Lower bounds from spin-reflection positivity for a 12-site piece of the triangular lattice in the attractive Hubbard model

The sites, with one orbital each, lie on a triangular grid:

 1   2   3   4   5   6
   7       8       9  10
    11  12

The 16 nearest-neighbour bonds are 1–2–3–4–5–6, 9–10, 11–12, 1–7, 2–7, 3–8, 4–8, 5–9, 6–9, 6–10, 7–11 and 8–12. The Hamiltonian is H = −t Σ hᵢⱼ + U Σ nᵢ↑nᵢ↓, where hᵢⱼ = Σσ (c†ᵢσ cⱼσ + h.c.) hops along a bond. Here t = 1 and U = −3, so energies are in units of t.

E(N) is the lowest energy of this finite lattice model with N electrons. We certify E(4) and its even neighbours.

Bounds are rounded outwards (lower ones down, upper ones up), unless marked ≈. Differences and percentages come from the printed numbers, and errors marked < are rounded up.

Every multiplet of 4 electrons has a state with two of each spin. Its amplitudes form a 66×66 matrix W, indexed by the up and down occupations a and b. H acts as L(W) = TW + WT + D∘W, where T is the one-body operator for two spinless fermions, ∘ multiplies entries and D(a, b) = −3a·b. So D is minus a Gram matrix.

Replacing a Hermitian W by |W| can't raise that term and changes no other, so some lowest state has W₀ ⪰ 0 (Lieb). If W ≻ 0 and L(W) ⪰ eW, then E(4) tr(W₀W) = tr(W₀L(W)) ≥ e tr(W₀W). This matrix form of Barta's bound needs only 66×66 factorizations for 4,356 amplitudes. The one-electron levels are −2.788, −2.489, −1.891, −1.194, −0.290, 0.400, 0.647, 1, 1.208, 1.437, 1.959 and 2. W = 1 has L(W) = 2T − 6, so the lowest two give e ≈ 2×(−5.277) − 6 = −16.554. The best determinant found gives −11.79324 and a converged Lanczos vector −12.42574. Errors below are measured from the latter, as shares of the correlation energy between the two, 0.63250.

The matrix exp(−βT) is a number-projected BCS state, and multiplying its entries by exp(−gD), a Gutzwiller factor, keeps it positive. With tr W² = 1 and δ = 10⁻⁷ added to the diagonal, the largest e and the Rayleigh quotient bracket E(4) (a dash is below −100):

β | g = 0 | g = 0.05 | g = 0.1 | g = 0.2 | g = 0.3
0.3 | [−13.7, −10.5] | [−13.9, −10.1] | [−14.2, −9.7] | [−14.6, −8.9] | [−15.0, −8.3]
0.5 | [−15.3, −11.59] | [−13.10, −11.43] | [−13.32, −11.1] | [−13.8, −10.4] | [−14.2, −9.5]
0.7 | [−40, −11.85] | [−16.0, −11.90] | [−12.89, −11.81] | [−13.31, −11.2] | [−13.8, −10.4]
1.5 | [–, −11.85] | [−35, −12.11] | [−18.3, −12.27] | [−12.81, −12.21] | [−13.15, −11.67]
3 | [–, −11.80] | [−43, −12.06] | [−26, −12.24] | [−26, −12.29] | [−28, −11.88]
10 | [–, −11.72] | [–, −11.96] | [–, −12.14] | [–, −12.22] | [–, −11.86]

The best lower bound here, at β = 1.5 and g = 0.2, errs by 61%, and the best upper bound, at β = 3 and g = 0.2, by 21%. The latter state's own lower bound is worse than that of W = 1. Lanczos vectors grown from W = 1 needn't be positive, so δ is tuned for their lower bounds.

steps | least eigenvalue of W | δ | E(4) ≥ | error | E(4) ≤ | error
4 | −0.03 | 0.1 | −13.24 | 129% | −11.779 | 102%
8 | −0.01 | 0.3 | −13.78 | 214% | −12.375 | 8.0%
12 | −0.002 | 0.03 | −13.71 | 203% | −12.4219 | 0.61%
16 | −2×10⁻⁴ | 0.003 | −12.63 | 32% | −12.42530 | 0.070%
24 | −3×10⁻⁷ | 3×10⁻⁴ | −12.61 | 29% | −12.42574 | <0.002%

After 62 Lanczos steps, W's eigenvalues begin 0.896, 0.313, 0.137, 0.131 and 0.127. With δ = 10⁻⁹ it proves −12.42575 ≤ E(4) ≤ −12.42574, in 0.03 s. Other sectors go the same way.

N | size of W | free electrons | E(N) ≥ | E(N) ≤ | E(N) − E(N − 2)
2 | 12 | −5.576 | −6.3881 | −6.3880 | –
4 | 66 | −10.554 | −12.4258 | −12.4257 | [−6.0378, −6.0376]
6 | 220 | −14.336 | −17.8698 | −17.8697 | [−5.4441, −5.4439]
8 | 495 | −16.724 | −22.2029 | −22.2028 | [−4.3332, −4.3330]

So at N = 4 the next pair costs 0.5935 to 0.5939 more than the last, against 1.196 for free electrons.